The best shape of cluster for the ionic Hubbard model on the square lattice at n = 1

Spin-½ electrons move on an infinite two-dimensional lattice with sites A and B in each cell. Each cell's bonds, with the far end's cell offset in brackets, are A–B, B–A(1,0), B–A(0,1), B–A(1,1). Each site has four bonds.

  H = −Σ_bonds t T_ij + Σ_sites [(U/2) q_i² + ε q_i],

with T_ij = Σ_σ (c†_iσ c_jσ + h.c.) and q_i = n_i − 1. Here t = 1 and U = 12; ε = −1 on A; ε = 1 on B. There is n = 1 electron per site, and e is the ground-state energy per site.

Which of these clusters of six sites gives the highest lower bound on e? Sites are named by position, so B10 is site B of cell (1,0).
  (a) A01 B01 B10 B11 A12 A21
  (b) B00 A01 B01 B02 B11 A12
  (c) A01 B01 A02 B10 A11 B11
  (d) A01 B01 A02 B10 A11 A12
  (e) A00 B00 A01 B01 A02 A11
  (f) A00 B00 A01 B01 B10 A11
  (g) A00 B00 A01 B01 A10 A11
  (h) B00 A01 B01 B10 A11 B11
  (i) B00 A01 B01 A10 B10 A11

Bounds are rounded outwards (lower ones down, upper ones up). Gaps come from the printed numbers.

Averaging a ground state over the lattice's symmetries keeps its energy and gives equivalent terms equal means. So if a cluster operator h has the same total coefficient, for each type of term, as one cell of H − μ Σ q_i, then 2e = ⟨h⟩, which is at least the lowest level λ of h over all sectors of particle number and Sᶻ. Each bound has its own best μ, and a cluster's means refer to a mixture of the lowest states of h with the right density. A cell has four bonds, so with the sites numbered as listed, equal weights are:
cluster | bonds | shape | weight of a bond | of a site (A, B)
(a) | 12 25 36 45 46 | path | 4/5 | 1/3, 1/3
(b) | 12 23 36 46 56 | tree | 4/5 | 1/2, 1/4
(c) | 12 23 25 45 56 | tree | 4/5 | 1/3, 1/3
(d) | 12 23 25 26 45 | tree | 4/5 | 1/4, 1/2
(e) | 12 23 26 34 45 46 | 4-ring, two dangling sites | 2/3 | 1/4, 1/2
(f) | 12 23 26 34 46 56 | 4-ring, two dangling sites | 2/3 | 1/3, 1/3
(g) | 12 23 25 26 34 46 | 4-ring, two dangling sites | 2/3 | 1/4, 1/2
(h) | 12 15 23 35 45 56 | 4-ring, two dangling sites | 2/3 | 1/2, 1/4
(i) | 12 14 16 23 36 45 56 | two 4-rings | 4/7 | 1/3, 1/3

Upper bounds come from trial states. Uncorrelated sites, filled at random so as to minimize just the on-site terms, have energy 0. A Hartree–Fock state (local spins up to 0.47, hardly any net spin) gives e ≤ −0.3295. Separate strips holding 7/8 of the bonds, in matrix-product states of bond dimension 120, give e ≤ −0.3365. A gap is the distance from a lower bound to −0.3365, relative to the energy 0.3365 gained over the uncorrelated sites.

Each bound is at its best μ. N lists the particle numbers in one optimal mixture, with uncertified probabilities.
cluster | equal weights | optimized weights | gap | N | seconds
(a) | −1.0676 | −0.9011 | 168% | 6 | 0.5
(b) | −0.8929 | −0.7612 | 126% | 5 (0.05), 6 (0.95) | 0.5
(c) | −0.9630 | −0.6775 | 101% | 6 | 0.3
(d) | −0.8677 | −0.6254 | 86% | 5 (0.02), 6 (0.93), 7 (0.05) | 0.3
(e) | −0.7107 | −0.6560 | 95% | 6 (0.96), 7 (0.04) | 0.2
(f) | −0.8331 | −0.6309 | 87% | 6 | 0.7
(g) | −0.7018 | −0.5875 | 75% | 6 (0.97), 7 (0.03) | 0.3
(h) | −0.7018 | −0.5875 | 75% | 5 (0.03), 6 (0.97) | 0.3
(i) | −0.7051 | −0.6172 | 83% | 6 | 0.3

Clusters (g) and (h) tie for best either way. More bonds do not settle it: (i) has 7, against 6 in (g). Reweighting helps (c) most, by 0.2855.

The weights of (a), at μ = −0.04, round to
  h = −0.33 T_12 − T_25 − 0.33 T_36 − 1.34 T_45 − T_46 + 0.03 q_1² + 3.98 q_5² + 1.99 q_6² + 1.99 q_2² + 0.03 q_3² + 3.98 q_4² − 0.64 q_5 − 0.32 q_6 + 0.35 q_2 + 0.02 q_3 + 0.67 q_4.
With 0, 1, 2, … electrons the lowest levels are about 11.92, 6.20, 2.23, 0.01, −1.67, −1.73, −1.802, −1.71, −1.63, 0.08, 2.33, 6.33, 12.08. The proved minimum gives e ≥ −1.8023/2 ≥ −0.9012. A separate certificate, not shown, has less rounded coefficients, and its own minimum over all particle numbers gives −0.9011.

For (g), at μ = 1.07, h is the sum over rows of the coefficient times the average of the operators.
operators | equal share | mean at equal shares (uncertified) | optimized coefficient, rounded
T_ij, total −4:
  T_12, T_25 | 1/3 | 0.71 | −1.34
  T_23, T_26 | 1/3 | 0.51 | −2
  T_34, T_46 | 1/3 | 0.70 | −0.66
q_i² on A, total 6:
  q_1², q_5² | 1/2 | 0.06 | 0.9
  q_3², q_6² | 1/2 | 0.09 | 5.1
q_i² on B, total 6:
  q_2² | 1/2 | 0.15 | 5.88
  q_4² | 1/2 | 0.09 | 0.12
q_i on A, total −2.07:
  q_1, q_5 | 1/2 | 0.00 | −0.73
  q_3, q_6 | 1/2 | 0.00 | −1.34
q_i on B, total −0.07:
  q_2 | 1/2 | 0.00 | 0.13
  q_4 | 1/2 | 0.00 | −0.2
The levels are about 14.14, 7.62, 3.77, 0.98, 0.03, −0.74, −1.175, −1.181, −1.139, −0.90, 0.65, 3.28, 9.86. The proved minimum gives e ≥ −1.1811/2 ≥ −0.5906. A separate certificate with less rounded coefficients gives −0.5875. Equal weights let ⟨T_12⟩ exceed ⟨T_23⟩ by 0.20, and the optimum brings both to about 0.57.

The gap 0.2510 of (g) splits among the terms of H by the difference of their uncertified means:
term | coefficient per site | mean in the bound | in the best trial state | part of the gap
T_ij | −2 | 0.56868 | 0.31753 | 0.5023
q_i² on A | 3 | 0.07371 | 0.05220 | −0.0645
q_i² on B | 3 | 0.11511 | 0.05220 | −0.1887
q_i on A | −0.5 | 0.01656 | 0.01474 | 0.0009
q_i on B | 0.5 | −0.01656 | −0.01474 | 0.0009
These approximate parts add up to 0.2509.

Two shapes can share H, each adding its own λ. Pairing (g) with (h) gives −0.5474, with (i) −0.5833 and with (f) −0.5858, and pairing it with (a), (b), (c), (d) or (e) gains nothing at this precision.

Result: −0.5474 ≤ e ≤ −0.3365, a gap of 63%. The lower bound comes from pairing (g) with (h), by a separate certificate that is not shown. The best mean-field energy found, −0.3295, is too high by 0.0070 to 0.2179.

With U set to zero, the optimized bounds become (a) −2.8651, (b) −2.5167, (c) −2.5167, (d) −2.2361, (e) −2.3623, (f) −2.4099, (g) −2.2361, (h) −2.2361 and (i) −2.4019, so now (d), (g) and (h) tie for best.